Excited levels of a Coulomb, logarithmic and linear potential for bottomonium, bounded by tangent power laws

In the continuum in three dimensions, H = −0.2∇² + V(r), in GeV and GeV⁻¹, for two quarks of mass 5, with V(r) = −0.25/r + 0.4 ln r + 0.1r. A level (n,ℓ) has n radial nodes and angular momentum ℓ. Bound (0,5), (1,4), (4,0), (1,5), (0,8), (6,0), (0,12), (8,1) and (0,20), with errors relative to each level's kinetic energy.

Bounds are rounded outwards (lower ones down, upper ones up). Errors and gaps come from the printed numbers.

Here V′ = 0.05(5/r² + 8/r + 2) is positive, and V″ = −0.1(5 + 4r)/r³. If V is a convex function of h(r), each tangent c + a h lies below V and bounds every level from below, by min–max. Concavity gives upper bounds. Any contact radius t is valid. The tables round the best t, and give the tangent's a and c, the level in the potential a h, and the bound that results. Errors are measured from the middle of the node count's intervals, in the last table.

For h = −1/r, rV″ + 2V′ = 0.4/r + 0.2 is positive, so V is convex in h. Then a = 0.05(5 + 8t + 2t²) and c = 0.2(2 + t + 2 ln(t)). The Coulomb levels give E ≥ c − 1.25a²/N², with N = n + ℓ + 1. This is best where t³V′ = 0.05t(5 + 8t + 2t²) equals 0.4N².
level | N | t | a | c | level of a h | lower | error
(0,5) | 6 | 4.1 | 3.571 | 1.7844 | −0.4428 | 1.341 | 9.0%
(1,4) | 6 | 4.1 | 3.571 | 1.7844 | −0.4428 | 1.341 | 26%
(4,0) | 5 | 3.5 | 2.875 | 1.6011 | −0.4133 | 1.187 | 74%
(1,5) | 7 | 4.6 | 4.206 | 1.9304 | −0.4513 | 1.479 | 23%
(0,8) | 9 | 5.7 | 5.779 | 2.2362 | −0.5154 | 1.720 | 6.6%
(6,0) | 7 | 4.6 | 4.206 | 1.9304 | −0.4513 | 1.479 | 79%
(0,12) | 13 | 7.5 | 8.875 | 2.7060 | −0.5826 | 2.123 | 4.7%
(8,1) | 10 | 6.2 | 6.574 | 2.3698 | −0.5402 | 1.829 | 77%
(0,20) | 21 | 10.8 | 16.234 | 3.5118 | −0.7470 | 2.764 | 3.1%

For h = r², rV″ − V′ = −0.75/r² − 0.8/r − 0.1 is negative, so V is concave in h. Then a = 0.025(5 + 8t + 2t²)/t³ and c = 0.025(−15/t − 8 + 2t + 16 ln(t)). The oscillator gives E ≤ c + M√(0.2a), with M = 4n + 2ℓ + 3. This is best where t³V′ = 0.05t(5 + 8t + 2t²) equals 0.1M².
level | M | t | a | c | level of a h | upper | error
(0,5) | 13 | 4.4 | 0.02316 | 0.5274 | 0.8848 | 1.413 | 7.1%
(1,4) | 15 | 4.9 | 0.01960 | 0.6042 | 0.9391 | 1.544 | 18%
(4,0) | 19 | 5.9 | 0.014829 | 0.7414 | 1.0347 | 1.777 | 42%
(1,5) | 17 | 5.4 | 0.016912 | 0.6751 | 0.9887 | 1.664 | 15%
(0,8) | 19 | 5.9 | 0.014829 | 0.7414 | 1.0347 | 1.777 | 4.5%
(6,0) | 27 | 7.8 | 0.0099610 | 0.9636 | 1.2051 | 2.169 | 38%
(0,12) | 27 | 7.8 | 0.0099610 | 0.9636 | 1.2051 | 2.169 | 2.9%
(8,1) | 37 | 9.9 | 0.0072199 | 1.1741 | 1.4060 | 2.581 | 33%
(0,20) | 43 | 11 | 0.0062923 | 1.2751 | 1.5254 | 2.801 | 1.7%

For h = r, V″ = −0.1(5 + 4r)/r³ is negative, so V is concave in h. Then a = 0.05(5/t² + 8/t + 2) and c = 0.1(−5/t − 4 + 4 ln(t)). By scaling, E ≤ c + 0.2ε(5a)^(2/3), where ε is a node-count bound for −∇² + r.
level | ε | t | a | c | level of a h | upper | error
(0,5) | 6.4931 | 4.3 | 0.20654 | 0.0672 | 1.3268 | 1.394 | 2.9%
(1,4) | 6.9993 | 4.7 | 0.19642 | 0.1126 | 1.3831 | 1.496 | 7.7%
(4,0) | 7.9442 | 5.5 | 0.18099 | 0.1910 | 1.4865 | 1.678 | 22%
(1,5) | 7.637 | 5.2 | 0.18617 | 0.1633 | 1.4561 | 1.620 | 6.3%
(0,8) | 8.3982 | 5.8 | 0.176397 | 0.21694 | 1.54475 | 1.7617 | 1.6%
(6,0) | 10.041 | 7.2 | 0.160378 | 0.3202 | 1.7333 | 2.054 | 19%
(0,12) | 10.645 | 7.7 | 0.156165 | 0.35155 | 1.80528 | 2.1569 | 0.90%
(8,1) | 12.4 | 9.2 | 0.14643 | 0.4333 | 2.0146 | 2.448 | 14%
(0,20) | 14.553 | 11 | 0.138430 | 0.51370 | 2.27745 | 2.7912 | 0.43%

A validated node count gives the true levels. They are shown with the gap between the best bounds above, the uncertified kinetic energy and mean radius, and the local power 1 + rV″/V′ there:
level | E between | envelope gap | ⟨T⟩ | ⟨r⟩ | power
(0,5) | 1.3812 and 1.3813 | 12% | 0.445 | 4.27 | 0.42
(1,4) | 1.4600 and 1.4601 | 33% | 0.465 | 4.68 | 0.45
(4,0) | 1.5642 and 1.5643 | 96% | 0.511 | 5.35 | 0.50
(1,5) | 1.5893 and 1.5894 | 29% | 0.488 | 5.21 | 0.49
(0,8) | 1.75372 and 1.75373 | 8.1% | 0.514 | 5.84 | 0.53
(6,0) | 1.9444 and 1.9445 | 98% | 0.589 | 7.10 | 0.59
(0,12) | 2.15149 and 2.15150 | 5.6% | 0.602 | 7.71 | 0.61
(8,1) | 2.3548 and 2.3549 | 91% | 0.679 | 9.10 | 0.66
(0,20) | 2.78790 and 2.78791 | 3.6% | 0.760 | 11.0 | 0.71

Of the eight steps between these levels in order of energy, the envelopes prove (1,5) < (0,8), (6,0) < (0,12) and (8,1) < (0,20). Convexity in −1/r itself (Baumgartner–Grosse–Martin) puts (1,4) above (0,5), in fact by 0.079.